Delsarte–Yudin bounds for 180 particles on the sphere S⁷ with the long-range repulsion −√r

N = 180 classical particles lie on the unit sphere in ℝ⁸, and r is the chord between two. The energy E sums −√r over all 16110 pairs, and E₀ is its minimum.

Bounds are rounded outwards (lower ones down, upper ones up). Gaps come from the printed bounds, and shares of the gap are rounded so that they add up.

With t = x·y = 1 − r²/2, a pair has f(t) = −(2 − 2t)^(1/4). The zonal polynomials of S⁷ are P₁ = t, P₂ = (8t² − 1)/7, P₃ = (10t³ − 3t)/7, P₄ = (40t⁴ − 20t² + 1)/21, P₅ = (56t⁵ − 40t³ + 5t)/21, P₆ = (896t⁶ − 840t⁴ + 180t² − 5)/231, P₇ = (192t⁷ − 224t⁵ + 70t³ − 5t)/33, … By the addition theorem, each structure factor S_k = 1 + (1/90) Σ_pairs P_k(t) is a sum of squares. For h = Σ c_k P_k,
E = 16200 c₀ − 90 h(1) + Σ_pairs (f − h) + 90 Σ_(k≥1) c_k S_k,
so E₀ ≥ 16200 c₀ − 90 h(1) if h ≤ f and c₁, c₂, … ≥ 0.

Where should h touch f? The uniform moments are ⟨t^j⟩ = 0, 1/8, 0, 3/80, 0, 1/64, 0, … If S₁ to S_m vanished, a particle's 179 partners would have Σ t^j = 180⟨t^j⟩ − 1 = −1, 43/2, −1, 23/4, −1, 29/16, −1, … up to j = m. Rule m, the Gauss or Radau quadrature for these sums, puts w partners at each root t of a polynomial. As f's derivatives are nonnegative, its Hermite interpolant there is an h ≤ f. Each has c_k ≥ 0, and proves E₀ ≥ 90 Σ w f. The last column is the rule's own 1 + Σ w P_(m+1)(t), which no real configuration can make negative. All entries are calculated from the unrounded t and w.
m | polynomial | t (w) | f(t) | lower bound | S_(m+1)
1 | 179t + 1 | −0.006 (179) | −1.191 | −19185 | −25
2 | (t + 1)(356t − 41) | −1 (19.38), 0.115 (159.62) | −1.414, −1.153 | −19036.0 | −26
3 | 342t² + 14t − 41 | −0.367 (85.66), 0.326 (93.34) | −1.286, −1.077 | −18964.4 | −6.0
4 | (t + 1)(410t² − 54t − 41) | −1 (3.62), −0.257 (101.52), 0.389 (73.86) | −1.414, −1.259, −1.051 | −18955.42 | −5.5
5 | 340t³ + 70t² − 88t − 7 | −0.587 (29.26), −0.077 (98), 0.458 (51.74) | −1.335, −1.211, −1.020 | −18951.112 | −0.54
6 | (t + 1)(72t³ + 10t² − 18t − 1) | −1 (0.4), −0.549 (33.63), −0.055 (95.32), 0.464 (49.65) | −1.414, −1.327, −1.205, −1.017 | −18950.911 | 1.9
At m = 7, 16t⁴ + 56t³ + 6t² − 14t − 1 has a root outside (−1, 1). Rule 6 has S₈ = 3.4, S₉ = −0.54, S₁₀ = 0.21, S₁₁ = 1.1, S₁₂ = 1.7.

For an explicit h of degree 6, round the nodes to −1, −0.55, −0.55, −0.05, −0.05, 0.45, 0.45 (doubled where h is tangent). Calculated unrounded and shown to 7 decimals, f's divided differences are
order 0: −1.4142136, −1.3269068, −1.3269068, −1.2038013, −1.2038013, −1.0241137, −1.0241137
order 1: 0.194015, 0.2140172, 0.2462109, 0.2866194, 0.3593753, 0.4655062
order 2: 0.0444494, 0.0643874, 0.0808169, 0.1455119, 0.2122618
order 3: 0.0209874, 0.0328589, 0.064695, 0.1334999
order 4: 0.0124963, 0.0318361, 0.0688049
order 5: 0.0133378, 0.0369687
order 6: 0.0162972
h = −1.4142136 + 0.194015(t + 1) + 0.0444494(t + 1)(t + 0.55) + 0.0209874(t + 1)(t + 0.55)² + 0.0124963(t + 1)(t + 0.55)²(t + 0.05) + 0.0133378(t + 1)(t + 0.55)²(t + 0.05)² + 0.0162972(t + 1)(t + 0.55)²(t + 0.05)²(t − 0.45)
= −1.1892092 + 0.2972178t + 0.1106011t² + 0.0648522t³ + 0.0520252t⁴ + 0.0418579t⁵ + 0.0162972t⁶
= −1.1731784 + 0.3219057 P₁ + 0.1233566 P₂ + 0.0663255 P₃ + 0.0353345 P₄ + 0.0156967 P₅ + 0.0042016 P₆.
Here f − h = (t + 1)(t + 0.55)²(t + 0.05)²(t − 0.45)² f⁽⁷⁾(ξ)/5040 ≥ 0, h(1) = −0.6063578 and E₀ ≥ −18950.92.

Rule 6 violates S₉ ≥ 0. Linear programs go further, with h ≤ f proved in interval arithmetic.
degree | k > 6 held at S_k ≈ 0 | nearest shells t (w) with w ≥ 0.01, uncertified | lower bound | next S_k ≤ −0.002 (k ≤ 22) | seconds
9 | 9 | −0.534 (34.12), −0.051 (94.4), 0.465 (49.4) | −18950.897 | S₁₀ = −0.31 | 0.04
10 | 9, 10 | −0.489 (29.22), −0.046 (92.77), 0.466 (49.15) | −18950.887 | – | 0.04

The best of 59 numerical descents has, numerically, 81 kinds of site, with t from −0.998 to 0.631. Its verified energy gives −18950.887 ≤ E₀ ≤ −18950.440. Random positions average −18895.46, so the correlation energy (the amount that the upper bound saves) is 54.98. Relative to the correlation energy, the gap is 427% at degree 1, 156% at 2, 25% at 3, 9.1% at 4, 1.2% at 5, 0.86% at 6, 0.83% at 9 and 0.81% at 10.

Of the remaining gap of 0.447, Σ (f − h) supplies 29.1% (all shares are uncertified, and from unrounded values). Here the trial's pairs are assigned to the relaxed optimum's nearest shell in t:
r | partners, relaxed | partners, trial | share of gap
1.034 | 49.2 | 48.43 | 22.0%
1.446 | 92.8 | 92.04 | 6.2%
1.726 | 29.2 | 29.49 | 0.5%
1.829 | 7.65 | 8.63 | 0.1%
2.000 | 0.20 | 0.4 | 0.3%
The S_k supply 70.9%. Forbidding P_k at degree 10 adds the last column to the relative gap. A 0 means zero within the solvers' tolerance.
k | c_k | relaxed S_k | trial S_k | share of gap | loss
1 | 0.322 | 0 | 4.7×10⁻⁹ | under 0.1% | 3900%
2 | 0.123 | 0 | 0.00014 | 0.4% | 367%
3 | 0.0665 | 0 | 0.00099 | 1.3% | 123%
4 | 0.0356 | 0 | 0.0074 | 5.3% | 21%
5 | 0.0157 | 0 | 0.084 | 26.5% | 6.7%
6 | 0.00419 | 0 | 0.33 | 27.9% | 0.19%
7 | 0 | 2.1 | 1.8 | 0% | 0
8 | 0 | 2.9 | 2.3 | 0% | 0
9 | 0.000703 | 0 | 0.41 | 5.8% | 0.043%
10 | 0.000504 | 0 | 0.36 | 3.7% | 0.019%

No slack term can exceed the gap, so a ground state has every r ≥ 0.02 (by interval bounds on the last f − h; the trial's least is 0.859) and S₁ ≤ 0.447/(90c₁) ≤ 0.016, or |Σx| ≤ 1.7.